Density-matrix bounds for NaAlH₂ as its Al–H bonds stretch, (4e, 8o)

The model geometry is planar C2v, with these bond lengths in Å: Na–Al 2.92; each Al–H 1.62. Angle: H1–Al–H2 108°. From there Al–H1 and Al–H2 are set to r = 1.4, 1.62, 1.9, 2.3, 2.8 and 3.2 Å, the pieces moving rigidly. At each point H is the Coulomb Hamiltonian of 4 electrons in the 8 natural orbitals of a ¹A₁ CASSCF/cc-pVDZ solution, with 11 inner orbitals (7 a₁, 2 b₁, 2 b₂) kept full. This finite model is defined by its integrals in double precision, and its lower bounds say nothing about the continuum.

Orbitals at 1.62 Å (C2v labels; main atomic weights; outer means beyond the valence shells):
1 (a₁): σ(Al–H); H 1s 54%, Al 3p 23%
2 (b₂): σ(Al–H); H 1s 63%, Al 3p 36%
3 (a₁): σ*(Al–H); H 1s 44%, Al 3s 32%
4 (b₂): σ*(Al–H); Al 3p 55%, H 1s 34%, non-valence 11%
5 (b₂), 6 (a₁): outer
7 (b₁): partly outer
8 (b₁): outer H p

E(r) is H's lowest singlet eigenvalue, in millihartree (mEh) from −404.899 hartree. The correlation energy will mean its depth below the restricted Hartree–Fock solution of H that is reached from Φ, the closed-shell determinant of these orbitals with most weight in that state. How do the lower bounds hold up along this path, and do MP2 or coupled cluster fall below them?

Energy bounds are rounded outwards (lower ones down, upper ones up), and MP2, CCSD and CCSD(T) energies towards E. The bounds' gaps, and the percentages that follow, come from the printed numbers.

⟨H⟩ is linear in the one- and two-electron density matrices (the moments), so its minimum under conditions that every state obeys is a lower bound, here certified in interval arithmetic. The minimizing moments are called the optimum. With annihilators a, occupations n = a†a and their total N, ⟨B†B⟩ ≥ 0 for any linear combination B of monomials aa (D), a†a† (Q) or a†a (G). For aaa (T1) or a†aa (T2), the three-electron terms cancel in ⟨B†B + BB†⟩ ≥ 0. The moments are spin-invariant, and obey the sum rules ⟨X(N − 4)⟩ = ⟨XS_z⟩ = 0 for X = 1 or a†a.

Full CI gives the trial state Ψ (¹A₁), which is numerically exact, so the gaps below are the lower bounds' own slack.
r | natural occupations | weight of Φ | correlation energy | E ≤
1.4 Å | 1.98 1.97 0.02 0.02 0.01 0.00 0.00 0.00 | 0.97 | 41.0 | −12.569
1.62 Å | 1.97 1.97 0.02 0.02 0.01 0.01 0.00 0.00 | 0.97 | 43.0 | −43.451
1.9 Å | 1.96 1.95 0.04 0.03 0.01 0.01 0.00 0.00 | 0.96 | 48.5 | −24.324
2.3 Å | 1.92 1.91 0.09 0.06 0.01 0.00 0.00 0.00 | 0.92 | 60.2 | 34.690
2.8 Å | 1.83 1.81 0.22 0.14 0.00 0.00 0.00 0.00 | 0.83 | 84.8 | 101.565
3.2 Å | 1.71 1.66 0.38 0.24 0.00 0.00 0.00 0.00 | 0.71 | 117 | 137.071

Lower bounds, with each gap as a share of the correlation energy:
r | DQ | DQG | DQG+T1 | DQG+T1+T2
1.4 Å | −39.6 (66%) | −13.793 (3.0%) | −13.325 (1.8%) | −12.585 (0.039%)
1.62 Å | −66.5 (54%) | −44.484 (2.4%) | −44.077 (1.5%) | −43.468 (0.040%)
1.9 Å | −46.2 (45%) | −25.277 (2.0%) | −24.917 (1.2%) | −24.341 (0.035%)
2.3 Å | 13.9 (35%) | 33.877 (1.4%) | 34.161 (0.88%) | 34.673 (0.028%)
2.8 Å | 76.6 (29%) | 100.766 (0.94%) | 101.096 (0.55%) | 101.549 (0.019%)
3.2 Å | 81.5 (47%) | 135.949 (0.96%) | 136.690 (0.33%) | 137.047 (0.021%)
mean seconds | 0.06 | 0.1 | 0.2 | 1.3

Next is the DQG optimum, uncertified. An eigenvalue is the least value of a condition's mean square over B with coefficients of norm 1 (– if above −10⁻⁵).
r | DQG gap | largest difference from Ψ's occupations | T1 eigenvalue | T2 eigenvalue | gap closed by T1
1.4 Å | 1.224 | 0.0027 | −0.0024 | −0.0040 | 38%
1.62 Å | 1.033 | 0.0020 | −0.0022 | −0.0045 | 39%
1.9 Å | 0.953 | 0.0018 | −0.0017 | −0.0038 | 38%
2.3 Å | 0.813 | 0.0024 | −0.0011 | −0.0031 | 35%
2.8 Å | 0.799 | 0.0056 | −0.0040 | −0.0080 | 41%
3.2 Å | 1.122 | 0.017 | −0.016 | −0.029 | 66%

At 1.4 Å, where the DQG gap is largest in mEh, Ψ has the leading weights |22000000⟩ 0.975, |11110000⟩ 0.0053, |20200000⟩ 0.0033 (digits are occupations of that point's natural orbitals, in order). The DQG optimum violates T2, for example on orbitals 1 [σ(Al–H)], 3, 4 [σ*(Al–H)] and 5 [outer]. Take B₁ = a†₁↓a₄↑a₁↑, B₂ = a†₅↓a₅↑a₄↑ and B₃ = a†₃↓a₄↑a₃↑ (braces are anticommutators).
rounded mean of | Ψ | DQG
{B₁†, B₁} = n₁↑(1−n₁↓)n₄↑ + (1−n₁↑)n₁↓(1−n₄↑) = n₁↓ − n₁↑n₁↓ + n₁↑n₄↑ − n₁↓n₄↑ | 0.00489 | 0.00201
{B₂†, B₂} = n₄↑n₅↑(1−n₅↓) + (1−n₄↑)(1−n₅↑)n₅↓ | 0.00110 | 0.00063
{B₃†, B₃} = n₃↑(1−n₃↓)n₄↑ + (1−n₃↑)n₃↓(1−n₄↑) | 0.00072 | 0.00005
{B₁†, B₂} = −[n₄↑ + (1−n₄↑)]a†₁↑a†₅↓a₅↑a₁↓ = −a†₁↑a†₅↓a₅↑a₁↓ | 0.00084 | 0.00105
{B₁†, B₃} = [n₄↑ + (1−n₄↑)]a†₁↑a†₃↓a₃↑a₁↓ = a†₁↑a†₃↓a₃↑a₁↓ | 0.00023 | 0.00059
{B₂†, B₃} = −[n₄↑ + (1−n₄↑)]a†₃↓a†₅↑a₅↓a₃↑ = −a†₃↓a†₅↑a₅↓a₃↑ | 0.00004 | −0.00032
For B = B₁ − B₂ − B₃, the last column gives ⟨B†B + BB†⟩ = 0.00201 + 0.00063 + 0.00005 − 2×0.00105 − 2×0.00059 − 2×0.00032 = −0.00123, against 0.00465 in Ψ. Alone, this 3×3 block gives E ≥ −13.770, closing 1.9% of the gap.

At 1.62 Å, Ψ has the leading weights |22000000⟩ 0.969, |11110000⟩ 0.0086, |20200000⟩ 0.0045. The DQG optimum violates T2, for example on orbitals 3, 4 [σ*(Al–H)]. For B = a†₃↓a₄↑a₃↑, {B†, B} = n₃↑(1−n₃↓)n₄↑ + (1−n₃↑)n₃↓(1−n₄↑) = n₃↓ − n₃↑n₃↓ + n₃↑n₄↑ − n₃↓n₄↑ has the mean 0.00043 in Ψ, but −0.00018 in that optimum. Alone, this inequality gives E ≥ −44.481, closing 0.3% of the gap.

At 3.2 Å, Ψ has the leading weights |22000000⟩ 0.707, |11110000⟩ 0.125, |20200000⟩ 0.054. The DQG optimum violates T2, for example on orbitals 1 [σ(Na–Al, Al–H)] and 3, 4 [σ*(Al–H)]. Take B₁ = a†₁↑a₄↑a₃↑, B₂ = a†₃↓a₄↑a₁↓ and B₃ = a†₄↓a₃↑a₁↓.
rounded mean of | Ψ | DQG
{B₁†, B₁} = (1−n₁↑)n₃↑n₄↑ + n₁↑(1−n₃↑)(1−n₄↑) = n₁↑ − n₁↑n₃↑ − n₁↑n₄↑ + n₃↑n₄↑ | 0.729 | 0.717
{B₂†, B₂} = n₁↓(1−n₃↓)n₄↑ + (1−n₁↓)n₃↓(1−n₄↑) | 0.082 | 0.103
{B₃†, B₃} = n₁↓n₃↑(1−n₄↓) + (1−n₁↓)(1−n₃↑)n₄↓ | 0.064 | 0.047
{B₁†, B₂} = [n₄↑ + (1−n₄↑)]a†₃↑a†₃↓a₁↓a₁↑ = a†₃↑a†₃↓a₁↓a₁↑ | −0.216 | −0.252
{B₁†, B₃} = −[n₃↑ + (1−n₃↑)]a†₄↑a†₄↓a₁↓a₁↑ = −a†₄↑a†₄↓a₁↓a₁↑ | 0.110 | 0.087
{B₂†, B₃} = −[n₁↓ + (1−n₁↓)]a†₄↑a†₄↓a₃↓a₃↑ = −a†₄↑a†₄↓a₃↓a₃↑ | −0.060 | −0.069
For B = B₁ + 3B₂ + 2B₃, the last column gives ⟨B†B + BB†⟩ = 0.717 + 9×0.103 + 4×0.047 − 6×0.252 + 4×0.087 − 12×0.069 = −0.160, against 0.147 in Ψ. Alone, this 3×3 block, the better of two tried, gives E ≥ 136.291, closing 30% of the gap.

MP2, CCSD (iterated from the CISD amplitudes) and CCSD(T) are floating-point values for the same H, on the restricted Hartree–Fock solution that Φ relaxes to.
r | HOMO–LUMO gap (hartree) | MP2 | CCSD | CCSD(T)
1.4 Å | 0.69 | −1.1 | −12.427 | −12.528
1.62 Å | 0.65 | −30.3 | −43.319 | −43.407
1.9 Å | 0.60 | −7.9 | −24.145 | −24.258
2.3 Å | 0.50 | 58.1 | 34.97 | 34.796
2.8 Å | 0.35 | 139.1 | 102.10 | 101.730
3.2 Å | 0.27 | 190.9 | 138.06 | 137.267
All the values shown lie above the upper bounds, and so above E.

One point's lower bound and another's upper bound enclose E(3.2 Å) − E(1.62 Å), which the trial energies put at 180.522.
conditions | at least | at most | width over that
DQG | 135.949 − (−43.451) = 179.4 | 137.071 − (−44.484) = 181.555 | 1.2%
DQG+T1 | 136.690 − (−43.451) = 180.141 | 137.071 − (−44.077) = 181.148 | 0.56%
DQG+T1+T2 | 137.047 − (−43.451) = 180.498 | 137.071 − (−43.468) = 180.539 | 0.023%
DQG proves that 1.62 Å is the lowest of these points in this orbital space, whereas DQ cannot rule out 1.9 Å.